Four quantum particles joined as a chain of four: bounds from springs

Four distinguishable particles of mass 1, except that number 4 has mass 10, move in the two-dimensional continuum at zero total momentum. They are bonded along 12, 23, 34, and H = Σpᵢ²/2mᵢ + Σ_bonds v(r), with ħ = 1. Bound the ground-state energy E for v = ln r and v = r.

Bounds are rounded outwards (lower ones down, upper ones up), and the constants in their formulas in the safe direction. Percentages come from the printed numbers.

If the kinetic energy is at least Σap², with each p conjugate to its bond, then E is at least the sum of the lowest levels e(a) of ap² + v. The naive split divides each particle's 1/2m equally among its bonds. Any springs kr²/2 on the bonds give a split that wastes nothing: if their ground state has ⟨r²⟩ = D on a bond, then a = kD²/2 and p = Σₗ⟨rₗ·r⟩pₗ/⟨r²⟩ (optimized Hall–Post). In the tables D, a and e are rounded down in turn, and sums count each bond of a row. For k = 1 the normal modes' z = ω² solve 10z³ − 51z² + 64z − 13 = 0, and are 0.251, 1.59, 3.26, so Σω = ΣD ≈ 3.567.
bonds | naive a | D | a
12 | 1/2 + 1/4 = 3/4 | 1.355767 | 0.919052
23 | 1/4 + 1/4 = 1/2 | 1.275507 | 0.813459
34 | 1/4 + 1/20 = 3/10 | 0.935910 | 0.437963

For v = ln r, scaling gives e(a) ≥ 0.526508 + (ln a)/2. The best springs obey k ∝ 1/D, solved by iteration (0.04 s) and rounded.
bond | naive e | e at k = 1 | tuned k | D | a | e
12 | 0.3826 | 0.4843 | 0.51 | 1.88767 | 0.90864 | 0.4786
23 | 0.1799 | 0.4232 | 0.59 | 1.62891 | 0.78273 | 0.4040
34 | −0.0755 | 0.1136 | 1 | 0.96373 | 0.46438 | 0.1429
Summing over bonds gives E ≥ 0.4870 (naive), 1.0211 (k = 1) and 1.0255 (tuned k). Parabolas α + 1.08 kr²/2 that touch v lie above it, so envelope theory gives Σα + Σω ≤ −1.0149 + 2.8876 × √1.08, and E ≤ 1.9860. A Gaussian with variances sD has ⟨H⟩ ≤ 0.72188/s + 1.5 ln s + 0.71706, so E ≤ 1.1201 at s = 0.481. Write it as exp(−ρ²/4s). Any function of this hyperradius ρ sees at most −0.48126∇² + 3 ln ρ − 1.7068 in 6 dimensions, the operator that reproduces those terms, so E ≤ 1.0814. On a tree, a product of two-body ground states has no cross terms, so E ≤ 2 e(1) + e(11/20) ≤ 1.2807, as e(1) ≤ 0.526509. A sum of 50 Gaussians reaches 1.0397 (4.7 s).
Thus 1.0255 ≤ E ≤ 1.0397. Relative to ⟨T⟩ = 1.5, the three splits fall short by 37%, 1.2% and 0.95%, and the envelope misses by 63%. Tuning the springs closes 24% of the gap left at k = 1.

For v = r, scaling gives e(a) ≥ 1.73721 a^(1/3). The best springs obey k ∝ 1/√D, solved by iteration (0.03 s) and rounded.
bond | naive e | e at k = 1 | tuned k | D | a | e
12 | 1.5783 | 1.68901 | 0.79 | 1.522909 | 0.916104 | 1.68720
23 | 1.3788 | 1.62167 | 0.82 | 1.398322 | 0.801674 | 1.61380
34 | 1.1629 | 1.31926 | 1 | 0.946785 | 0.448200 | 1.32946
Summing over bonds gives E ≥ 4.1200 (naive), 4.62994 (k = 1) and 4.63046 (tuned k). Parabolas α + 1.04 kr²/2 that touch v lie above it, so envelope theory gives Σα + Σω ≤ 1.6757 + 3.2966 × √1.04, and E ≤ 5.0376. A Gaussian with variances sD has ⟨H⟩ ≤ 0.824128/s + 4.24824 √s, so E ≤ 4.6478 at s = 0.532. Functions of its hyperradius see at most −0.549419∇² + 1.80779 ρ in 6 dimensions, so E ≤ 4.6400. On a tree, a product of two-body ground states has no cross terms, so E ≤ 2 e(1) + e(11/20) ≤ 4.8978, as e(1) ≤ 1.73722. A sum of 50 Gaussians reaches 4.6328 (5.2 s).
Thus 4.63046 ≤ E ≤ 4.6328. Relative to the best upper bound, the three splits fall short by 11%, 0.062% and 0.051%, and the envelope misses by 8.7%. Tuning the springs closes 18% of the gap left at k = 1.